Weighted clusters for the SU(4) Heisenberg model on the doubly decorated triangular lattice, J = (1, 1)

SU(4) spins, each with four colours, sit on the infinite triangular lattice with two extra sites in a row on every bond. Its 2D cell has seven sites (A, B1 to B6), and B2(−1,0) is B2 shifted by (−1,0) cells. Each cell's nine bonds form two symmetry classes:
class 1, J₁ = 1: A–B1, A–B2, A–B3, A–B4, A–B5, A–B6 (making six-arm stars)
class 2, J₂ = 1: B1–B2(−1,0), B3–B5(0,1), B4–B6(−1,1) (making dimers)
H = Σ J Pᵢⱼ counts each bond once. Pᵢⱼ swaps two sites' colours. Bound the ground-state energy per site, e.

Bounds are rounded outwards (lower ones down, upper ones up). Gaps and percentages come from the printed numbers.

Let p₁, p₂ be the means of ⟨P⟩ over each class. Then e = (6/7)p₁ + (3/7)p₂. The contents of Young diagrams with at most four rows show p₂ ≥ −1 on a bond and 6p₁ ≥ −3 on a six-arm star (A, B1, B2, B3, B4, B5, B6). Multiplying by 3/7 and 1/7 and summing gives e ≥ −0.8572.

Any state bounds e from above. These repeat a unit along the given cell vectors, perhaps with commuting or disjoint gates on top, so that interval arithmetic can evaluate them on the infinite lattice.
optimized unit | repeated by | e ≤
seven unentangled spins | (1,0) (0,1) | 10⁻⁶
two 8-site and two 6-site clusters | (2,0) (0,2) | −0.5942
two 8-site, one 7-site and one 5-site cluster joined by eight 2-site gates | (2,−2) (1,1) | −0.6462

For Anderson's cluster bound, spread one cell's total couplings, 6 for p₁ and 3 for p₂, over the matching terms in a cluster, to make an operator W. Averaged over its symmetry copies, ⟨W⟩ = 7e in the ground state, so e ≥ λ/7 for its lowest eigenvalue λ. The weights can be tuned, and other terms added with weights that cancel over equivalent places, since neither changes that average. These are five of 33 clusters tried with tuned weights, each the best trade-off of bound and simplicity in its size range, except III, picked as a weaker contrast:
I, B1 with its two neighbours and two further sites: B1, A, B2(−1,0), B4, B5
II, A with five of its six neighbours and one further site: A, B1, B3, B6, B4, B5, B2(−1,0)
III, a class-1 bond with three of its six neighbours and two further sites: A, B1, B2(−1,0), B3, B6, B5(0,1), B4(1,−1)
IV, A with its six neighbours and one further site: A, B1, B2, B3, B6, B1(1,0), B4, B5
V, A with its six neighbours and three further sites: A, B1, B2, B3, B6, B1(1,0), B4, B5, B3(0,−1), B6(−1,1)

The table has certified lower bounds on e, with the number of free weights in brackets. The gap is from a row's best bound to the best trial state's energy, relative to 0.9676, that state's depth below the infinite-temperature energy 9/28.
cluster | sites | bonds by class | equal weights | tuned weights | added pair terms | added three-site terms | gap | seconds
I | 5 | 3+1 | −1.1248 | −1.1016 (1) | none free | none free | 47% | 0.2
II | 7 | 5+1 | −0.9295 | −0.8771 (2) | −0.8770 (5) | −0.8770 (11) | 24% | 0.5
III | 7 | 3+3 | −0.9848 | none free | none free | none free | 35% | 0.1
IV | 8 | 6+1 | −0.8479 | −0.8123 (3) | −0.8105 (9) | −0.8063 (24) | 17% | 1
V | 10 | 6+3 | −0.8398 | −0.7790 (1) | −0.7778 (2) | not run | 14% | 2
On V, tuned weights close 31% of the gap from −0.8398 and added pair terms 0.62%.

Number the sites of V from 1 to 10. Each row's terms share its weight evenly.
for | terms | equal weight | mean in a ground state of that W | tuned weight
p₁ | 1–2, 1–4, 1–5 | 3 | −0.836 | 2.12
p₁ | 1–3, 1–7, 1–8 | 3 | −0.150 | 3.88
p₂ | 3–6, 7–10, 8–9 | 3 | −0.974 | 3
Equal weights let p₁ be −0.836 on 1–2 but −0.150 on the equivalent 1–3. Tuning gives these two terms the weights 0.71 and 1.3, and both means become −0.447 in a mixture of the tuned W's lowest states. For the Young diagrams [3,3,3,1], [4,3,2,1], [5,2,2,1], [4,4,1,1], [5,3,1,1], W's lowest levels are −5.4532, −5.4521, −5.4480, −5.4421, −5.4373, and no other sector goes below the least of them. With these rounded weights, interval Cholesky factorization proves W ≥ −5.4533, so e ≥ −0.7791. The table's −0.7790 comes from a separate certificate, with the weights tuned to seven decimals.

That optimum still tells apart operators that the lattice makes equivalent. Added terms equalize the set below.
added terms | mean beforehand | weight
P on 2–4, 2–5, 4–5 | −0.340 | −0.065
P on 3–7, 3–8, 7–8 | 0.215 | 0.065
The three earlier weights are now 2.394, 3.606, 3. With this rounding, W ≥ −5.4443, so e ≥ −0.7778, a gain of 0.0013.

So −0.7778 ≤ e ≤ −0.6462, which is 0.6462 to 0.7778 below the unentangled state's 0.
uncertified mean | optimum of cluster V | best trial state | difference × coefficient in e
p₁ | −0.4439 | −0.3234 | 0.1033
p₂ | −0.9269 | −0.8612 | 0.0282
The last column adds up to 0.1315, which differs from cluster V's gap of 0.1316 owing to rounding.

Retuning cluster IV, without added terms, at other values of J₂ gives these bounds, beside its uncertified means:
J₂ | e ≥ | p₁ | p₂
0.25 | −0.5116 | −0.49 | −0.86
0.5 | −0.6080 | −0.48 | −0.93
0.75 | −0.7091 | −0.47 | −0.96
1.25 | −0.9168 | −0.46 | −0.98
1.5 | −1.0220 | −0.45 | −0.98
2 | −1.2337 | −0.45 | −0.99
Used as a trial state at another J₂, the original ground state has energy e + ((3/7)p₂)(J₂ − 1), which can't be below that row's bound. Since e ≤ −0.6462, J₂ = 0.25 gives p₂ ≤ (−0.5116 + 0.6462)/(−9/28) ≤ −0.418.